Three protons and five neutrons in the 0d5/2 shell with an attraction in J = 2 pairs alone: bounds on the lowest I = 2, T = 1 level

Three protons and five neutrons occupy one j = 5/2 orbit, a finite basis of 12 states. In MeV,
H = −n₂,
where n_J counts the pairs of angular momentum J = 0, …, 5 (isospin 1 for even J, 0 for odd). The lowest level thus has as many J = 2 pairs as its quantum numbers permit. Bound E, the lowest of the two levels with total spin I = 2 and isospin T = 1.

Bounds are rounded outwards (lower ones down, upper ones up). Gaps and percentages come from the printed numbers.

⟨H⟩ depends only on the mean n_J ≥ 0, so minimizing it under any conditions that every state obeys bounds E from below. There are 8·7/2 = 28 pairs, so E ≥ 28·(−1) = −28. Written as a sum over pairs, T² fixes Y = n₀ + n₂ + n₄ at T(T + 1)/2 + 3·8·6/8 = 19. Likewise I² fixes X = 2 n₁ + 6 n₂ + 12 n₃ + 20 n₄ + 30 n₅ at I(I + 1) + 8·6·j(j + 1) = 6 + 420 = 426. These sum rules give −16.00, at n₂ = 16, n₄ = 3 and n₅ = 9.

The square of the rank-k multipole operator (k = 2, …, 5) can't be negative. Recoupled into pairs, it is G_k = 8 + 2 Σ R_k(J) n_J ≥ 0, with R_k(J) = −6(−1)^J{5/2 5/2 J; 5/2 5/2 k} (a 6j symbol). The isovector one (k ≥ 1) is G′_k = 24 + 2 (Σ_(J even) − 3 Σ_(J odd)) R_k(J) n_J ≥ 0. The four holes form pairs too. In a channel of w = 2J + 1 (singlet) or 3(2J + 1) (triplet) states, reordering the operators counts h_J = n_J + w(1 − 2·8/12) ≥ 0 of them, so n₀ ≥ 1, n₁ ≥ 1, n₂ ≥ 5, n₃ ≥ 7/3, n₄ ≥ 9 and n₅ ≥ 11/3. The SO(5) quasi-spin Casimir gives n₀ = [(8 − v)(10 − v)/4 + t(t + 1) − 2]/6 at seniority v and reduced isospin t. State counting allows (v, t) = (2, 1) and (4, 1), with n₀ = 2 and 1, so n₀ ≤ 2.

Of these 16 inequalities the minimum violates seven. Each step imposes the violated one that raises the bound most. Only the closest runners-up are named.
1. Imposing n₄ ≥ 9 gives E ≥ −10.00, at n₂ = 10, n₃ = 14/3, n₄ = 9 and n₅ = 13/3. In its place, G′₁ (which was −35) would give −10.58, G₄ (which was −8.6) would give −12.28 and n₃ ≥ 7/3 would give −13.00.
2. Imposing n₀ ≥ 1 gives E ≥ −9.00, at n₀ = 1, n₂ = 9, n₃ = 13/3, n₄ = 9 and n₅ = 14/3. In its place, G₄ (which was −0.57) would give −9.79, n₁ ≥ 1 would give no gain and G′₄ (which was −2.3) would give no gain.
3. Imposing n₁ ≥ 1 gains nothing, but moves the minimum to n₀ = 1, n₁ = 1, n₂ = 9, n₃ = 25/9, n₄ = 9 and n₅ = 47/9.
Now all 16 hold. The linear program's multipliers give a certificate, in which no term after the first is negative in this sector. Using Σ n_J = 28,
H = −9 + h₄ + h₀ − (Y − 19) ≥ −9.
Leaving out one group at a time, the linear program falls to −9.98 without the hole pairs, and can spare seniority, the G′_k, the even-rank G_k or the odd-rank G_k.

Trial states in this sector bound E from above. One of greatest G₂, with n_J ≈ 1.75, 1.54, 6.89, 2.75, 10.36, 4.71, gives E ≤ −6.89. The best I = 2, T = 1 vector in 13 determinants (40 ms), with n_J ≈ 1.32, 1.84, 7.04, 2.64, 10.64, 4.52, gives E ≤ −7.04. The best vector's excess of 1.96 MeV over −9.00 comes from the certificate's terms (multiplier times value in the unrounded state), led by 1·1.64 for h₄ (84%) and 1·0.320 for h₀ (16%).

For O of the form a†a†a† (T1) or a†a†a (T2), the three-body terms of O†O + OO† ≥ 0 cancel, which leaves 25 matrix conditions on the n_J, of size ≤ 6. Another minimum of the linear program violates six, above all T2 at rank 7/2 and isospin 1/2. That one implies 26 n₀ + 159 n₁ − 61 n₂ + 179 n₃ + 16 n₄ − 66 n₅ ≥ 0, where step 3 has −67, and this cut alone gives −8.75. With all 25, a minimum (uncertified) has n_J ≈ 1.00, 1.16, 8.47, 2.95, 9.53, 4.90.
conditions | E ≥ | gap | time
sum rules | −16.00 | 1262% | <1 ms
linear program | −9.00 | 276% | 2 ms
+ T1 | −9.00 | 276% | 20 ms
+ T2 | −8.47 | 201% | 40 ms
Gaps to the upper bound are shares of the 0.71 MeV of binding below −6.33, the mean energy of all T = 1 states. So −8.47 ≤ E ≤ −7.04 MeV, with the lower bound from the T2 row, whose own certificate isn't printed.

Nearby spins have these numbers of levels, two lower bounds and upper bound.
I | levels | linear program | + T1, T2 | E ≤
1 | 2 | −9.00 | −8.53 | −8.05
2 | 2 | −9.00 | −8.47 | −7.04
3 | 3 | −8.83 | −8.34 | −7.85
4 | 2 | −8.40 | −7.97 | −7.49
5 | 2 | −7.86 | −7.46 | −6.26
6 | 1 | −7.00 | −6.77 | −6.14
7 | 1 | −6.00 | −5.92 | −5.64
The lowest T = 1 level lies at or below −8.05. Run on all 7 possible spins, the linear program leaves I ≤ 4 for it, the least bound among the rest being −7.86 at I = 5. Adding T1 and T2 leaves I = 1, 2 or 3, the least bound among the rest being −7.97 at I = 4.